Zero-point isotope shift between ¹⁰⁷Ag²⁸Si and ¹⁰⁷Ag²⁹Si

The ²Π state of ¹⁰⁷Ag²⁸Si, not rotating and with electron spin ignored, is modelled in cm⁻¹ on the whole line by

H = −1.28481 d²/dx² + V, V = 15400y² − 500y³ + 1600y⁴ − 800y⁵, y = 1 − e⁻ˣ < 1.

Here x = 1.3(r − 2.387) for a bond length r in Å, and the reduced mass 22.174 u gives the kinetic coefficient K = 1.28481. V was fitted to CCSD(T)/def2-TZVPP energies from 2.13 to 2.80 Å (rms error 2 cm⁻¹ about its unrounded minimum) and made to keep a single well outside that range; the rounded numbers define H.

For ¹⁰⁷Ag²⁹Si (reduced mass 22.7973 u) V is the same and K = 1.24968. With E(K) the lowest eigenvalue, bound Δ = E(1.28481) − E(1.24968), and the rms spread of r in ¹⁰⁷Ag²⁸Si. All claims are about this model, not about experiment.

Bounds, including derived ones and any figure marked "at least", are rounded outwards (lower ones down, upper ones up). Percentages of Δ come from the printed bounds, and ⟨V⟩ is the printed upper bound less the kinetic energy.

Sturm's theorem gives V ≥ 15367(y − 6×10⁻⁵)² − 0.02, a Morse curve, so at each K used below

E(K) ≥ 0.99994√(15367K) − K/4 − 0.02.

This is 140.162 for ¹⁰⁷Ag²⁸Si and 138.237 for ¹⁰⁷Ag²⁹Si. The state exp(−px − be⁻ˣ) has kinetic energy Kp/2. For ¹⁰⁷Ag²⁸Si, p = 109.07 and b = 109.6 give 70.067113 and ⟨V⟩ ≈ 70.363473, so E ≤ 140.430586, with energy variance 0.2487. For ¹⁰⁷Ag²⁹Si, p = 110.67 and b = 111.2 give 69.151043 and ⟨V⟩ ≈ 69.349517, so E ≤ 138.500560, with energy variance 0.2241. From V ≥ 15400y² − 3, the next levels are at least 416 and 410.3. Temple's inequality subtracts 0.2487/275.57 and 0.2241/271.80, leaving the lower bounds 140.429682 and 138.499734.

Subtracting gives 1.66 ≤ Δ ≤ 2.20 with the Morse bound. But H is linear in K, so E(K) is concave, and the slope Δ/0.03513 lies between those of chords reaching a distance h further out on either side, to fictitious masses. Errors in E are then multiplied by 0.03513/h, while curvature costs more as h grows. With h = 0.2, the Morse formula gives E(1.48481) ≥ 150.652 and E(1.04968) ≥ 126.715, so

(150.652 − 140.430586)/0.2 ≤ Δ/0.03513 ≤ (138.50056 − 126.715)/0.2, or 1.79 ≤ Δ ≤ 2.08.

The table repeats this with three grades of bound on E, each also calculated at the fictitious masses. The last multiplies the trial state by a sextic in y (4 ms per mass), which gives [140.4303086, 140.4303087] and [138.5003022, 138.5003023] for the two real ones.

Δ from | Morse | Temple | Temple, 7 functions
subtraction | [1.66, 2.20] | [1.9291, 1.9309] | [1.9300063, 1.9300065]
h = 0.6 | [1.71, 2.28] | [1.73, 2.26] | [1.73, 2.26]
h = 0.2 | [1.79, 2.08] | [1.84, 2.03] | [1.84, 2.03]
h = 0.05 | [1.70, 2.15] | [1.897, 1.964] | [1.898, 1.964]
h = 0.01 | [0.9, 2.9] | [1.909, 1.951] | [1.912, 1.948]
h = 0.002 | [−2.9, 6.6] | [1.900, 1.959] | [1.915, 1.945]

With the Morse bound, chords at h = 0.2 narrow the width from 28% of Δ to 15%. With Temple's, subtraction (0.093% of Δ) beats the best chords (2.2%, at h = 0.01). With 7 functions, subtraction (1.0×10⁻⁵% of Δ) beats the best chords (1.6%, at h = 0.002). The table's best ends give 1.9300063 ≤ Δ ≤ 1.9300065 cm⁻¹. The harmonic rule √15400·(√1.28481 − √1.24968) = 1.93637 is too high by at least 0.0063; less the Morse term 0.03513/4 it is 1.92759, too low by at least 0.0024.

The slope dE/dK is ⟨−d²/dx²⟩. Chords to K = 1.28481 ± 0.001, with 11 functions, put it between 54.548 and 54.571, so Heisenberg's inequality gives Var x ≥ 1/(4·54.571). In the other direction, the sum rule Σₙ(Eₙ − E₀)|x₀ₙ|² = 1.28481 gives Var x ≤ 1.28481/(E₁ − E₀). From V ≥ 15400(y − 0.0003)² − 1, E₂ ≥ 694, and Lehmann's method with 10 functions proves E₁ − E₀ ≥ 279.019. Dividing by the scale 1.3 Å⁻¹, the rms spread of r in ¹⁰⁷Ag²⁸Si lies in [5.206, 5.220] pm. A grid solution has 5.213 pm, with 0.49% of the sum rule beyond n = 1 (both uncertified). The harmonic value 5.19842 pm is too low by at least 0.0075 pm.

Gaps and ratios use the printed bounds unless stated. Intermediate decimals and uncertified values are each rounded from full precision.